Magnetization steps of spins 1/2 on a truncated triangular prism

All 18 sites have spin s = 1/2. H = Σ J Sᵢ·Sⱼ over 27 bonds:
J = 1 on the path 1–2–…–18, 1–14, 1–15, 2–4, 3–9, 5–7, 6–18, 8–10, 11–13, 12–17, 16–18
Bound the lowest energy E(S) of each total spin. With M the total Sᶻ, which M are provably the ground state's in H − hM?

Bounds on E(S) are rounded outwards (lower ones down, upper ones up). Gaps, steps and percentages come from the printed numbers.

The polarized state has E(9) = 27×0.25 = 6.75. A magnon Σ uᵢS⁻ᵢ lowers this by ε if εuᵢ = Σⱼ J sⱼ(uᵢ − uⱼ). Here Σⱼ J sⱼ is 1.5 on every site, which leads to ε(ε − 3/2)³(ε − 5/2)⁴(ε² − (5/2)ε + 1/2)(ε² − (5/2)ε + 3/4)²(ε² − (5/2)ε + 5/4)² = 0. The largest ε is 2.5 (4-fold). Magnons are bosons whose hard cores and SᶻSᶻ repulsion (J > 0) only raise the energy, so E(9 − k) ≥ 6.75 − 2.5k, and ε is the saturation field. A mode with this ε has u = 1 on {3,5,8} and −1 on {4,7,9}, and 0 elsewhere. Another lives on {12…17}. No bond joins these sets, so the bound is attained for k ≤ 2, and M jumps by at least 2 at h = 2.5.

For S = 4, split H − 2.5M into solvable pieces, whose minima add up to a lower bound. S(A) sums the spins on the sites A, and a ⊗ b → c gives the sizes of two spins and of their sum. M′ is a piece's own M:
  S₁·S₂ − M′ is least at 1/2 ⊗ 1/2 → 0: −0.75 − 1×0 = −0.75; likewise S₆·S₁₈ and S₁₀·S₁₁
  S₃·S₉ − M′ is least at 1/2 ⊗ 1/2 → 0: −0.75 − 1×0 = −0.75; likewise S₄·S₅, S₇·S₈, S₁₂·S₁₇, S₁₃·S₁₄ and S₁₅·S₁₆
  0.5 S(1,14,15)² − 1.5M′ is least at spin 1/2: 0.5×0.75 − 1.5×(1/2) = −0.375; likewise S(2,3,4)², S(5,6,7)², S(8,9,10)², S(11,12,13)² and S(16,17,18)²
The pieces' fields total 1.5 + 1 = 2.5 on every site. Subtract the squares' s(s+1) terms, 6.75. The sum is −3×0.75 − 6×0.75 − 6×0.375 − 6.75 = −15.75, so at M = S, E(S) ≥ −15.75 + 2.5S.

A moment bound minimizes ⟨H⟩ requiring only ⟨O†O⟩ ≥ 0 for spin polynomials O of a given degree (at degree 3, scalars and vectors on connected sites), and that S² acts as S(S+1) in the moments used. From degree 2 it also uses two facts about a sector's lowest state: ⟨[H, Sᵢ·Sⱼ×Sₖ]⟩ = 0, and ⟨[O, [H, O]]⟩ ≥ 0 for O = Σ c Sᵢ·Sⱼ. At S = 4 the sizes are 18 (<0.1 s), 842 (3 s) and 1637 (8 s) moments. Certified bounds on E(S), with the pieces retuned for each S:
S | multiplets | magnons ≥ | pieces ≥ | degree 1 ≥ | degree 2 ≥ | degree 3 ≥ | trial ≤
8 | 17 | 4.250 | 4.250 | −3.501 | 4.087 | 4.229 | 4.250
7 | 135 | 1.750 | 1.750 | −5.723 | 1.426 | 1.693 | 1.750
6 | 663 | −0.750 | −0.750 | −7.667 | −1.027 | −0.732 | −0.542
5 | 2244 | −3.250 | −3.250 | −9.334 | −3.240 | −2.953 | −2.663
4 | 5508 | −5.750 | −5.750 | −10.723 | −5.107 | −4.897 | −4.558
3 | 9996 | −8.250 | −8.250 | −11.834 | −6.583 | −6.388 | −6.014
2 | 13,260 | −10.750 | −9.250 | −12.667 | −7.629 | −7.409 | −7.128
1 | 11,934 | −13.250 | −10.250 | −13.223 | −8.268 | −8.113 | −7.879
0 | 4862 | −15.750 | −11.250 | −13.501 | −8.550 | −8.474 | −8.455

Relative to the spectrum's width, about 6.75 + 8.455 = 15.205, the worst gaps to the trial energies are 48% for magnons (at S = 0), 18% for pieces (at S = 0), 51% for degree 1 (at S = 8), 3.8% for degree 2 (at S = 5) and 2.5% for degree 3 (at S = 3).

M = S is lowest wherever its trial energy − hS is below the lower bound − hS′ of every other spin S′. That proves these steps below saturation:
  M = 0 between h = 0 and −8.113 + 8.455 = 0.342
  M = 7 between h = 1.75 + 0.732 = 2.482 and 4.25 − 1.75 = 2.5
The widest of these, at M = 0, spans 14% of the saturation field. The table leaves M = 1, 2, 3, 4, 5 and 6 undecided.